Stretching zero-point energy of HSNa

Consider the 2 bonds of HSNa, leaving out all other motion: 1 is Na–S (2.482 Å, a = 1.19 Å⁻¹); 2 is S–H (1.345 Å, a = 1.76 Å⁻¹). With Δrᵢ a bond's extension and aᵢ its Morse parameter, let xᵢ = aᵢΔrᵢ ∈ ℝ, pᵢ = −i∂/∂xᵢ and yᵢ = 1 − exp(−xᵢ). Wilson's kinetic matrix and B3LYP/def2-TZVPP force constants, rounded and without couplings under 0.4%, give symmetric matrices g and f. In cm⁻¹, H = p·gp + y·fy, with

p·gp = 1.79p₁² + 53.4p₂² − 0.14p₁p₂,
y·fy = 15400y₁² + 33100y₂².

Bound its lowest eigenvalue E. All claims are about this model, not about experiment.

Bounds, including any figure marked "at least" or "at most", are rounded outwards (lower ones down, upper ones up); within lower bounds, ε and d·η/2 are rounded up, and the bonds' energies down, while the full N is shrunk slightly. The percentages below come from the printed numbers.

Uncoupled, each bond would be a Morse oscillator with energy √(gᵢᵢfᵢᵢ) − gᵢᵢ/4, in all 165.582618 + 1316.138623 = 1481.721241. Since |2gᵢⱼpᵢpⱼ| ≤ ε(gᵢᵢpᵢ² + gⱼⱼpⱼ²) for ε = |gᵢⱼ|/√(gᵢᵢgⱼⱼ), and likewise for f, paying for the cross terms leaves the shares (0.992, 0.992) of the gᵢᵢ and (1, 1) of the fᵢᵢ. So E ≥ 164.92 + 1310.91 = 1475.83, and with one quantum in bond 1 the next level is at least 1803.

Completing a square with any vector field F(x) gives p·gp ≥ div F − F·g⁻¹F. Take F = N(y − η) for a matrix N with diagonal d, so that div F = Σdᵢ(1 − yᵢ), and put η = f⁻¹d/2. What remains is a quadratic form, and

E ≥ tr N − d·η/2 whenever f − Nᵀg⁻¹N ⪰ 0.

For N = diag(164.3, 1327.8) that matrix has the pivots 319, 2.19, and E ≥ 1492.1 − 13.76. The choice N = √(gf) makes the matrix vanish. Its trace is half the sum of the harmonic frequencies 332.1, 2659.0, which before their rounding is at least 1495.514958. It has d = (166.03, 1329.49) and η = (0.00539, 0.0201), whose unrounded values give d·η/2 ≤ 13.797474. A rounded version that passes the test exactly is N = [166.02, −1.55; −0.72, 1329.47], which gives 1481.692.

From above, take the product of exp(−bᵢ(1 − mᵢ)xᵢ + bᵢyᵢ), with b = (92.75, 24.9) and means ⟨y⟩ = m = (0.00539, 0.0201). Its energy is 734.03074 (kinetic) + 733.87039 (variances) + 13.82013 (m·fm). Ritz's method multiplies it by polynomials in y. Each distance below is to the best opposite bound, 1481.717490 or 1481.717491, relative to the anharmonic correction 13.797474.

method | bound | distance | time
N diagonal | ≥ 1478.34 | 24% | 20 ms
N full (4 entries) | ≥ 1481.717484 | 5.1×10⁻⁵% | 3 ms
degree 0 (1 function) | ≤ 1481.7213 | 0.028% | 10 ms
degree 2 (6 functions) | ≤ 1481.717555 | 0.00047% | 10 ms
degree 4 (15 functions) | ≤ 1481.717491 | 7.2×10⁻⁶% | 10 ms
degree 6 (28 functions) | ≤ 1481.717491 | 7.2×10⁻⁶% | 10 ms

Temple's inequality, with the variance 1.273×10⁻⁵ at degree 6 and the next level's bound 1803, gives E ≥ 1481.717490. That beats the full N. So 1481.717490 ≤ E ≤ 1481.717491 for HSNa, and the uncoupled value is too high by at least 0.0037.

Relative to the diagonal, bonds 1 and 2 are coupled by −0.007 in g and 0 in f, and their y's have correlation −0.002 in the Ritz state. Ignoring it costs at most 3.4 from below (N diagonal) and at most 0.0039 from above (a product).

For other masses, recalculate the full N, and the Ritz value at degree 6 with b and m adapted to the new g. A deuteron on bond 2 makes g₂₂ = 27.51 and 1112.9418 ≤ E ≤ 1112.9419.

Gaps and ratios use the printed bounds unless stated. Intermediate decimals and uncertified values are each rounded from full precision. The final lower bound is from Temple's inequality. The rounded N that is printed proves less.